The three lowest ¹S levels of Li⁺, with the repulsion screened at κ = 6

Two electrons move in continuous space around a fixed nucleus of charge 3. In atomic units,
H = p₁²/2 + p₂²/2 − 3/r₁ − 3/r₂ + exp(−6r₁₂)/r₁₂.
The ¹S sector has L = 0, even parity and symmetry in the positions of 1 and 2. Its continuum starts at E∞ = −4.5, the 1s energy of Li²⁺. Enclose its lowest levels E₁ ≤ E₂ ≤ E₃, relative to the binding energies Bₖ = E∞ − Eₖ, taking the bound on E₄ from a homotopy.

Bounds and the final ranges are rounded outwards (lower ends down, upper ends up), but Ritz values along the path to the nearest. Gaps, shortfalls and margins come from the printed numbers, unless stated otherwise.

The start. Dropping exp(−6r₁₂)/r₁₂ leaves the hydrogenic H(0), whose lowest ¹S levels are at least −9.0000 (1s²), −5.6250 (1s2s), −5.0000 (1s3s), −4.7813 (1s4s), −4.6800 (1s5s), −4.6250 (1s6s) and −4.5919 (1s7s).

The homotopy. H(t) = H(0) + t × exp(−6r₁₂)/r₁₂ increases with t, so a lower bound on a level holds for all later t. Each step picks a t at which level j is still under the known bound ρ on level j + 1, and bounds level j by Temple's inequality, Eⱼ ≥ ⟨H⟩ − σ²/(ρ − ⟨H⟩), for a function of 95 terms with variance σ². It starts from H(0)'s level 7, and rounds each bound down:
t | known | ⟨H(t)⟩ | σ² | new
1 | E₇ ≥ −4.5919 | −4.61351 | 2.37e-4 | E₆ ≥ −4.6245
1 | E₆ ≥ −4.6245 | −4.65924 | 6.68e-4 | E₅ ≥ −4.6785
1 | E₅ ≥ −4.6785 | −4.74089 | 0.00229 | E₄ ≥ −4.7776
So the index falls from 7 to 4, and that level's Ritz value at t = 1 is −4.7766.

The lowest Ritz values along the path, in the homotopy's space of 95 terms:
t | E₁ | E₂ | E₃ | E₄ | E₅
0 | −9.0000 | −5.6250 | −5.0000 | −4.7813 | −4.6800
0.25 | −8.9425 | −5.6148 | −4.9971 | −4.7800 | −4.6794
0.5 | −8.8872 | −5.6050 | −4.9943 | −4.7789 | −4.6788
0.75 | −8.8340 | −5.5956 | −4.9916 | −4.7777 | −4.6782
1 | −8.7827 | −5.5866 | −4.9890 | −4.7766 | −4.6776

Temple and Lehmann. Take the bound on E₄ as ρ = −4.7776. No level lies between E₃ and ρ, so (H − E₃)(H + 4.7776) ≥ 0. Any ψ with ⟨H⟩ < −4.7776 and variance σ² then gives E₃ ≥ ⟨H⟩ − σ²/(−4.7776 − ⟨H⟩). Temple's bound uses the third Rayleigh–Ritz function, and Lehmann's the function that maximizes the right-hand side, among
ψ = P(Ω) exp(−3r₁ − 0.87r₂) + P(Ω − 2) exp(−4.5r₁ − 4.5r₂) + (1 ↔ 2),
where each P(n) is any polynomial of degree n in r₁, r₂, r₁₂ (absent for n < 0). The table gives the Ritz upper bound, that function's variance, the two lower bounds, and the gap from Lehmann to Ritz.
Ω | terms | Ritz | σ² | Temple | Lehmann | gap/B₃ | seconds
1 | 4 | −1.08 | 21.7 | – | – | – | 0.03
2 | 11 | −4.980 | 0.0473 | −5.22 | −5.062 | 0.17 | 0.06
3 | 23 | −4.988 | 0.0125 | −5.048 | −5.014 | 0.053 | 0.1
4 | 42 | −4.9889 | 0.00271 | −5.002 | −4.9922 | 0.0067 | 0.3
5 | 69 | −4.98895 | 7.04e-4 | −4.9923 | −4.98977 | 0.0017 | 0.6
6 | 106 | −4.98895 | 2.12e-4 | −4.9900 | −4.98926 | 6.3e-4 | 1
7 | 154 | −4.988957 | 5.83e-5 | −4.98924 | −4.989055 | 2.0e-4 | 3
Up to Ω = 1 the Ritz value exceeds −4.7776, so no lower bound is given. Interval arithmetic certifies −4.989055 ≤ E₃ ≤ −4.988957, and the upper bound gives the scale B₃ ≈ 0.4890.

A certificate of 10 terms:
ψ = (1 − 2.16r₂ + 1.31r₂² − 0.453r₂³ + 0.0745r₂⁴) exp(−3r₁ − 0.87r₂) + (−0.175 − 0.579r₂ + 0.406r₁₂ + 0.795r₂r₁₂ − 0.423r₁₂²) exp(−4.5r₁ − 4.5r₂) + (1 ↔ 2)
has ⟨H⟩ ≈ −4.88385 and σ² ≈ 0.01178. Subtracting 0.01178/0.10625 gives E₃ ≥ −4.9948, which is 0.012 B₃ short of the upper bound. Refitting without each term in turn, with unrounded coefficients, multiplies the shortfall by 1.5, 1.6, 2.3, 2.3, 2.6, 1.1, 1.1, 1.3, 1.1, 1.2.

Where the slack in E₃ is. By quadrature, each range of the larger distance holds these shares of the Ritz function's probability and variance:
max(r₁, r₂) | probability at Ω = 6 | σ² at Ω = 3 | σ² at Ω = 6
below 0.2 | 0.1% | 20.6% | 11.1%
0.2 to 0.9 | 2.1% | 73.6% | 54.8%
0.9 to 5 | 57.9% | 5.3% | 33.6%
5 to 10 | 39.7% | 0.4% | 0.4%
above 10 | 0.2% | 0.1% | 0.1%

Level 2. The lower bound on E₃, rounded down, now serves as ρ = −4.99, with
ψ = P(Ω) exp(−3r₁ − 2.2r₂) + P(Ω − 2) exp(−4.5r₁ − 4.5r₂) + (1 ↔ 2).
Ω | terms | Ritz | σ² | Temple | Lehmann | gap/B₂ | seconds
1 | 4 | −5.2 | 3.528 | −22 | −8.9 | 3.4 | 0.02
2 | 11 | −5.56 | 0.435 | −6.33 | −5.72 | 0.15 | 0.06
3 | 23 | −5.585 | 0.0544 | −5.677 | −5.609 | 0.022 | 0.1
4 | 42 | −5.5865 | 0.00735 | −5.599 | −5.5910 | 0.0041 | 0.3
5 | 69 | −5.58658 | 0.00117 | −5.5886 | −5.58738 | 7.4e-4 | 0.7
6 | 106 | −5.58659 | 1.91e-4 | −5.58692 | −5.58673 | 1.3e-4 | 1
7 | 154 | −5.5865935 | 3.75e-5 | −5.586657 | −5.586619 | 2.3e-5 | 3
At Ω = 2, by the unrounded values, Lehmann gives up about 0.016 in ⟨H⟩ to cut σ² from 0.435 to 0.0901. So −5.586619 ≤ E₂ ≤ −5.5865935, and the upper bound gives the scale B₂ ≈ 1.087.

A certificate of 9 terms:
ψ = (r₂ + 0.366r₁₂ − 1.64r₂² − 0.633r₁r₁₂ + 0.273r₁r₂r₁₂ − 0.19r₂⁴) exp(−3r₁ − 2.2r₂) + (0.745 + 1.44r₂ − 0.52r₁₂²) exp(−4.5r₁ − 4.5r₂) + (1 ↔ 2)
has ⟨H⟩ ≈ −5.5845 and σ² ≈ 0.0183. Subtracting 0.0183/0.5945 gives E₂ ≥ −5.616, which is 0.027 B₂ short of the upper bound. Refitted without each term in turn, the shortfall grows by factors of 9.3, 6.0, 9.2, 3.6, 2.5, 4.2, 21, 5.6, 2.6.

What mattered for E₂. With the space at Ω = 6 restricted in one way at a time, the unrounded bounds lie this far from the unrounded Ritz value at Ω = 7, in units of B₂:
restriction | terms | Ritz above | Lehmann below
full space | 106 | 3.6e-7 | 1.2e-4
without exp(−4.5r₁ − 4.5r₂) | 84 | 9.6e-6 | 0.0016
no r₁₂ in P | 37 | 8.1e-4 | 0.032
even powers of r₁₂ in P | 64 | 2.8e-4 | 0.030
P linear in r₁₂ | 64 | 1.1e-4 | 0.018
P quadratic in r₁₂ | 83 | 1.9e-5 | 0.0051

Level 1. The lower bound on E₂, rounded down, now serves as ρ = −5.59, with
ψ = P(Ω) exp(−3r₁ − 3r₂) + P(Ω − 2) exp(−6.6r₁ − 6.6r₂) + (1 ↔ 2).
Ω | terms | Ritz | σ² | Temple | Lehmann | gap/B₁ | seconds
0 | 1 | −8.765 | 1.001 | −9.09 | −9.09 | 0.076 | 0.02
1 | 3 | −8.779 | 0.433 | −8.92 | −8.852 | 0.017 | 0.02
2 | 8 | −8.7818 | 0.197 | −8.844 | −8.808 | 0.0061 | 0.06
3 | 16 | −8.7825 | 0.0610 | −8.802 | −8.7904 | 0.0018 | 0.1
5 | 47 | −8.782737 | 0.00254 | −8.78354 | −8.78305 | 7.3e-5 | 0.5
7 | 104 | −8.7827434 | 6.08e-5 | −8.782763 | −8.7827508 | 1.7e-6 | 2
So −8.7827508 ≤ E₁ ≤ −8.7827434, and the upper bound gives the scale B₁ ≈ 4.283.

A certificate of 8 terms:
ψ = (1 + 0.47r₁₂ − 0.6r₁₂² + 0.44r₁₂³ − 0.17r₁₂⁴ + 0.024r₁₂⁵) exp(−3r₁ − 3r₂) + (0.84r₂² − 0.4r₁₂²) exp(−6.6r₁ − 6.6r₂) + (1 ↔ 2)
has ⟨H⟩ ≈ −8.77899 and σ² ≈ 0.0263. Subtracting 0.0263/3.18899 gives E₁ ≥ −8.7873, which is 0.0011 B₁ short of the upper bound. Refitted without each term in turn, the shortfall grows by factors of 1400, 42, 5.8, 2.4, 1.6, 1.3, 1.4, 1.6.

Uncertified moments of three trial functions for E₁, where a cusp is the mean logarithmic slope of ψ at contact:
function | Ritz, Ω = 2 | Lehmann, Ω = 2 | Ritz, Ω = 7
⟨r₁⟩ = ⟨r₂⟩ | 0.5166 | 0.5237 | 0.5164
⟨r₁₂⟩ | 0.7593 | 0.7677 | 0.7590
⟨1/r₁₂⟩ | 1.782 | 1.754 | 1.781
cusp in r₁ (Kato's value: −3) | −2.962 | −2.998 | −3.000
cusp in r₁₂ (Kato's value: 0.5) | 0.198 | 0.339 | 0.496

What the starting level buys:
start at t = 0 | steps in t | E₄ ≥ | margin over E₃'s upper bound, in B₃
E₄ ≥ −4.7813 | none | −4.7813 | 0.42
E₅ ≥ −4.68 | 1 | −4.7781 | 0.43
E₆ ≥ −4.625 | 1, 1 | −4.7777 | 0.43
E₇ ≥ −4.5919 | 1, 1, 1 | −4.7776 | 0.43

What follows. One unit of energy is about 27.211 eV, and the approximate values come from the lower ends. The last 2 columns show how far each lower bound falls short of the best upper one, divided by that level's scale.
k | Bₖ | ≈ Bₖ in eV | H(0) | Lehmann
1 | 4.2827434 to 4.2827508 | 117 | 0.051 | 1.7e-6
2 | 1.0865935 to 1.0866190 | 29.6 | 0.035 | 2.3e-5
3 | 0.488957 to 0.489055 | 13.3 | 0.023 | 2.0e-4
The fourth ¹S level is bound by at most 0.28.